Three lower bounds compared for a quartic potential on the line

(a) A particle on the line has H = −d²/dx² + V with V = x⁴ + 2|x|³ + x²/4 (ħ²/2m = 1). E₀ is its lowest energy among odd states. Bound E₀ by a solvable potential, by a factorization and by Temple's inequality.
(b) As in (a), with V = x⁴ + 2|x|³ + x².

Bounds are rounded outwards (lower ones down, upper ones up), and energy variances are rounded up. Gaps, percentages and ratios of misses come from the rounded numbers as printed.

(a) Writing ψ = xf(|x|) makes f a radial function in 3 dimensions, with ∇²f = f″ + 2f′/x and weight x². Below, x stands for |x|.

The harmonic potential V₀ = 4x² has levels eₙ = 2(4n + 3). Since
  V − V₀ + 1 = x⁴ + 2x³ − 15x²/4 + 1 = (x − 4/5)²(x² + 18x/5 + 383/300) + (7/75)(x − 7/5)² ≥ 0
min–max gives E₀ ≥ 6 − 1 = 5.

For real W(x), integrating ‖f′ + Wf‖² by parts gives H = A†A + U, with A = d/dx + W and U = V + div W − W², where div W = W′ + 2W/x (it is enough to treat f that vanish near x = 0). As A†A ≥ 0, E₀ ≥ inf U, and a number lies under U if the difference can be written with no negative term. With W = bx² + ax, U = (1 − b²)x⁴ + (2 − 2ab)x³ + (1/4 − a²)x² + 4bx + 3a, and inf U is largest near a = 1.80 and b = 0.441. For W = 7x²/16 + 29x/16,
  div W = 7x/4 + 87/16 and W² = 49x⁴/256 + 203x³/128 + 841x²/256
  U = 207x⁴/256 + 53x³/128 − 777x²/256 + 7x/4 + 87/16
  U − 683/128 = (x − 1)²(207x²/256 + 65x/32 + 1/16) + (5/32)(x − 1/2)² ≥ 0
so E₀ ≥ 683/128 > 5.33.

Let E₁ be the next level in this sector. The harmonic potential V₀ = 25x²/4 has levels eₙ = (5/2)(4n + 3). Since
  V − V₀ + 7/2 = x⁴ + 2x³ − 6x² + 7/2 = (x − 7/6)²(x² + 13x/3 + 18/7) + 5x²/28 + 11x/108 ≥ 0
min–max gives E₁ ≥ 35/2 − 7/2 = 14. If E₁ ≥ ρ, then (H − E₀)(H − ρ) ≥ 0, so a state of mean energy η < ρ and variance σ² gives Temple's bounds η − σ²/(ρ − η) ≤ E₀ ≤ η.

For f = (1 + 3x)φ with φ = e^(−3x), (H − 6)f = (3x⁵ + 7x⁴ + 11x³/4 + x²/4 − 45x + 21)φ. Averaging over the normalized φ², ⟨xⁿ⁺¹⟩/⟨xⁿ⟩ = (n + 3)/6, so ⟨x⟩ = 1/2, ⟨x²⟩ = 1/3, ⟨x³⟩ = 5/18, ⟨x⁴⟩ = 5/18, ⟨x⁵⟩ = 35/108, ⟨x⁶⟩ = 35/81, ⟨x⁷⟩ = 35/54, ⟨x⁸⟩ = 175/162, ⟨x⁹⟩ = 1925/972 and ⟨x¹⁰⟩ = 1925/486. Then
  ‖f‖² = ⟨9x² + 6x + 1⟩ = 3 + 3 + 1 = 7
  (f, (H − 6)f) = ⟨9x⁶ + 24x⁵ + 61x⁴/4 + 7x³/2 − 539x²/4 + 18x + 21⟩ = 35/9 + 70/9 + 305/72 + 35/36 − 539/12 + 9 + 21 = 47/24
  ‖(H − 6)f‖² = ⟨9x¹⁰ + 42x⁹ + 131x⁸/2 + 40x⁷ − 4143x⁶/16 − 4021x⁵/8 + 745x⁴/16 + 93x³ + 4071x²/2 − 1890x + 441⟩ = 1925/54 + 13475/162 + 22925/324 + 700/27 − 48335/432 − 140735/864 + 3725/288 + 155/6 + 1357/2 − 945 + 441 = 66529/432
so η = 6 + (47/24)/7 = 1055/168 and σ² = (66529/432)/7 − (47/168)² < 22. Thus E₀ ≥ 1055/168 − 22/(14 − 1055/168) > 3.43.

So 5.33 ≤ E₀ ≤ 6.28, a gap of 17% of the height above the bottom of the well. Numerically (uncertified) E₀ ≈ 5.583. On the same scale the lower bounds 5.00, 5.33 and 3.43 miss it by 10%, 4.5% and 39%, and the upper by 12%. Here the factorization comes 0.583/0.253 ≈ 2.3 times closer than the solvable potential.

(b) The harmonic potential V₀ = 81x²/16 has levels eₙ = (9/4)(4n + 3). Since
  V − V₀ + 6/5 = x⁴ + 2x³ − 65x²/16 + 6/5 = x(x − 5/6)²(x + 11/3) + (65/48)(x − 110/117)² + 191/63180 ≥ 0
min–max gives E₀ ≥ 27/4 − 6/5 = 111/20.

With W = bx² + ax, U = (1 − b²)x⁴ + (2 − 2ab)x³ + (1 − a²)x² + 4bx + 3a, and inf U is largest near a = 1.96 and b = 0.411. For W = 9x²/20 + 39x/20,
  div W = 9x/5 + 117/20 and W² = 81x⁴/400 + 351x³/200 + 1521x²/400
  U = 319x⁴/400 + 49x³/200 − 1121x²/400 + 9x/5 + 117/20
  U − 117/20 = 319x⁴/400 + 49x³/200 − 1121x²/400 + 9x/5 = x(x − 1)²(319x/400 + 9/5) + x³/25 ≥ 0
so E₀ ≥ 117/20 = 5.85.

The harmonic potential V₀ = 25x²/4 has levels eₙ = (5/2)(4n + 3). Since
  V − V₀ + 7/3 = x⁴ + 2x³ − 21x²/4 + 7/3 = (x − 1)²(x² + 4x + 1) + (3/4)(x − 4/3)² ≥ 0
min–max gives E₁ ≥ 35/2 − 7/3 = 91/6.

For f = (1 + 3x)φ with φ = e^(−3x), (H − 7)f = (3x⁵ + 7x⁴ + 5x³ + x² − 48x + 20)φ. Averaging over the normalized φ², ⟨xⁿ⁺¹⟩/⟨xⁿ⟩ = (n + 3)/6, so ⟨x⟩ = 1/2, ⟨x²⟩ = 1/3, ⟨x³⟩ = 5/18, ⟨x⁴⟩ = 5/18, ⟨x⁵⟩ = 35/108, ⟨x⁶⟩ = 35/81, ⟨x⁷⟩ = 35/54, ⟨x⁸⟩ = 175/162, ⟨x⁹⟩ = 1925/972 and ⟨x¹⁰⟩ = 1925/486. Then
  ‖f‖² = ⟨9x² + 6x + 1⟩ = 3 + 3 + 1 = 7
  (f, (H − 7)f) = ⟨9x⁶ + 24x⁵ + 22x⁴ + 8x³ − 143x² + 12x + 20⟩ = 35/9 + 70/9 + 55/9 + 20/9 − 143/3 + 6 + 20 = −5/3
  ‖(H − 7)f‖² = ⟨9x¹⁰ + 42x⁹ + 79x⁸ + 76x⁷ − 249x⁶ − 542x⁵ − 199x⁴ + 104x³ + 2344x² − 1920x + 400⟩ = 1925/54 + 13475/162 + 13825/162 + 1330/27 − 2905/27 − 9485/54 − 995/18 + 260/9 + 2344/3 − 960 + 400 = 8917/54
so η = 7 + (−5/3)/7 = 142/21 and σ² = (8917/54)/7 − (5/21)² < 23.6. Thus E₀ ≥ 142/21 − 23.6/(91/6 − 142/21) > 3.95.

So 5.85 ≤ E₀ ≤ 6.77, a gap of 15% of the height above the bottom of the well. Numerically (uncertified) E₀ ≈ 6.063. On the same scale the lower bounds 5.55, 5.85 and 3.95 miss it by 8.5%, 3.5% and 35%, and the upper by 12%. Here the factorization comes 0.513/0.213 ≈ 2.4 times closer than the solvable potential.